Ground-state bootstrap of coupled anharmonic modes

On the whole of ℝ², with ħ = 1, H = ½(p_x² + p_y²) + V and
  V = 0.25x⁴ − y² + y⁴ − x²y.
Bound the ground energy E₀ on both sides.

Bounds, including derived ones, are rounded outwards (lower ones down, upper ones up). Widths and growth factors come from the printed numbers, and keep two significant digits.

The ground state is invariant under x → −x. The partial derivatives of V are
  V_x = x³ − 2xy
  V_y = 4y³ − x² − 2y
Stationarity, ⟨[H, O]⟩ = 0, gives
  O = xp_x: ⟨p_x²⟩ = ⟨x⁴⟩ − 2⟨x²y⟩
  O = yp_y: ⟨p_y²⟩ = 4⟨y⁴⟩ − ⟨x²y⟩ − 2⟨y²⟩
  O = p_y: 4⟨y³⟩ − ⟨x²⟩ − 2⟨y⟩ = 0
So E₀ = ⟨ε⟩, with ε = 0.75x⁴ + 3y⁴ − 2.5x²y − 2y².

Every state has ⟨O†O⟩ ≥ 0, and the ground state also has ⟨O†[H, O]⟩ ≥ 0, as O cannot lower its energy. For O = ∂_x + W, with a polynomial W, these are ⟨P⟩ ≥ 0 and ⟨N⟩ ≥ 0, where
  P = xV_x + W² − W_x, N = ½V_xx − 2WV_x + 0.5|∇W|², and likewise in the other variables.

From below:
  O = ∂_x + 0.8x − 0.4xy: P₁ = x⁴ + 0.16x²y² − 2.64x²y + 0.64x² + 0.4y − 0.8
  O = ∂_y − 0.1 + 0.8y − 0.6x² + 0.7y²: P₂ = 0.36x⁴ − 0.84x²y² + 4.49y⁴ − 1.96x²y + 1.12y³ + 0.12x² − 1.5y² − 1.56y − 0.79
  ε − 0.5P₁ − 0.5P₂ = 0.07x⁴ + 0.34x²y² + 0.755y⁴ − 0.2x²y − 0.56y³ − 0.38x² − 1.25y² + 0.58y + 0.795
This equals 0.08 + vᵀGv, where the positive pivots of G's Gaussian elimination show that it is a sum of squares:
  v = (y², x², y, 1), G = [0.755, 0.17, −0.28, −0.7; 0.17, 0.07, −0.1, −0.19; −0.28, −0.1, 0.15, 0.29; −0.7, −0.19, 0.29, 0.715], pivots ≈ 0.76, 0.032, 0.0031, 0.016
Hence E₀ ≥ 0.08.

From above:
  O = ∂_x + 1.9x: N₃ = −3.8x⁴ + 7.6x²y + 1.5x² − y + 1.805
  O = ∂_y + 2.8y: N₄ = −22.4y⁴ + 5.6x²y + 17.2y² + 2.92
  −ε − 0.23N₃ − 0.15N₄ − 0.08V_y = 0.124x⁴ + 0.36y⁴ − 0.088x²y − 0.32y³ − 0.265x² − 0.58y² + 0.39y − 0.85315
This equals −1.34 + vᵀGv:
  v = (y², x², y, 1), G = [0.36, 0, −0.16, −0.34; 0, 0.124, −0.044, −0.1325; −0.16, −0.044, 0.1, 0.195; −0.34, −0.1325, 0.195, 0.48685], pivots ≈ 0.36, 0.12, 0.013, 0.023
Hence E₀ ≤ 1.34.

Give weight 1 to x and y and weight 2 to each momentum. Both conditions, for all O up to a total weight, and stationarity, for products of two such O, form a semidefinite program in the moments. Its least and greatest ⟨H⟩ bound E₀, and its duals are checked exactly. The width between the bounds is relative to the zero-point energy, E₀ − min V ≈ 1.63.

constraints | free moments | lower | upper | width | seconds
⟨V⟩ with position moments only | 8 | −1.0001 | none | — | 0.01
weight 2, without ⟨O†[H, O]⟩ ≥ 0 | 7 | 0.13 | none | — | 0.02
weight 2 (8 operators) | 10 | 0.13 | 1.29 | 0.71 | 0.02
weight 3 (16 operators) | 20 | 0.606 | 0.84 | 0.14 | 0.04
weight 4 (30 operators) | 30 | 0.63285 | 0.648 | 0.0093 | 0.1
weight 5 (50 operators) | 48 | 0.6331539 | 0.633215 | 3.7×10⁻⁵ | 0.4
weight 6 (80 operators) | 65 | 0.63315629 | 0.63315671 | 2.6×10⁻⁷ | 2

Trial states give E₀ ≤ 0.685 (Hartree product) and E₀ ≤ 0.63315634 (44 oscillator states a variable). The bootstrap's upper bound passes the first at weight 4.

With constraints left out at weight 5, each bound's distance from the opposite end of the best interval, [0.63315629, 0.63315634], grows by the factor in brackets:

restriction | lower | upper
momenta appear in no product | 0.614 (×7900) | 1.04 (×6900)
no product of two momenta | 0.63295 (×85) | 0.6378 (×79)
no O above weight 2 mixes variables | 0.6319 (×510) | 0.667 (×580)
⟨O†O⟩ only without momenta | 0.6321 (×430) | 0.6397 (×110)
no O of weight 5 acts on x | 0.63302 (×56) | 0.6376 (×76)

The same constraints bound other means. The further columns are uncertified.

mean of | certified at weight 5 | a loose optimum at weight 2, without ⟨O†[H, O]⟩ ≥ 0 | Hartree product state
y | [0.32803, 0.32813] | 0.19 | 0.32
x² | [0.65981, 0.65992] | 0.9804 | 0.57
y² | [0.47390, 0.47396] | 0.77 | 0.44
x²y² | [0.38970, 0.38980] | 0.78 | 0.25
x⁴ | [1.12611, 1.12635] | 1.478 | 0.83
p_x² | [0.45783, 0.45789] | 0.34 | 0.47

The loose optimum has ⟨x⁴⟩/⟨x²⟩² = 1.54, while the true ratio is in [2.585, 2.588]. The covariance of x² and y² is in [0.07692, 0.07712], so they are correlated. The variance of y is at least 0.366, so the dipole sum rule makes its polarizability at least 4 × 0.366² ≥ 0.535.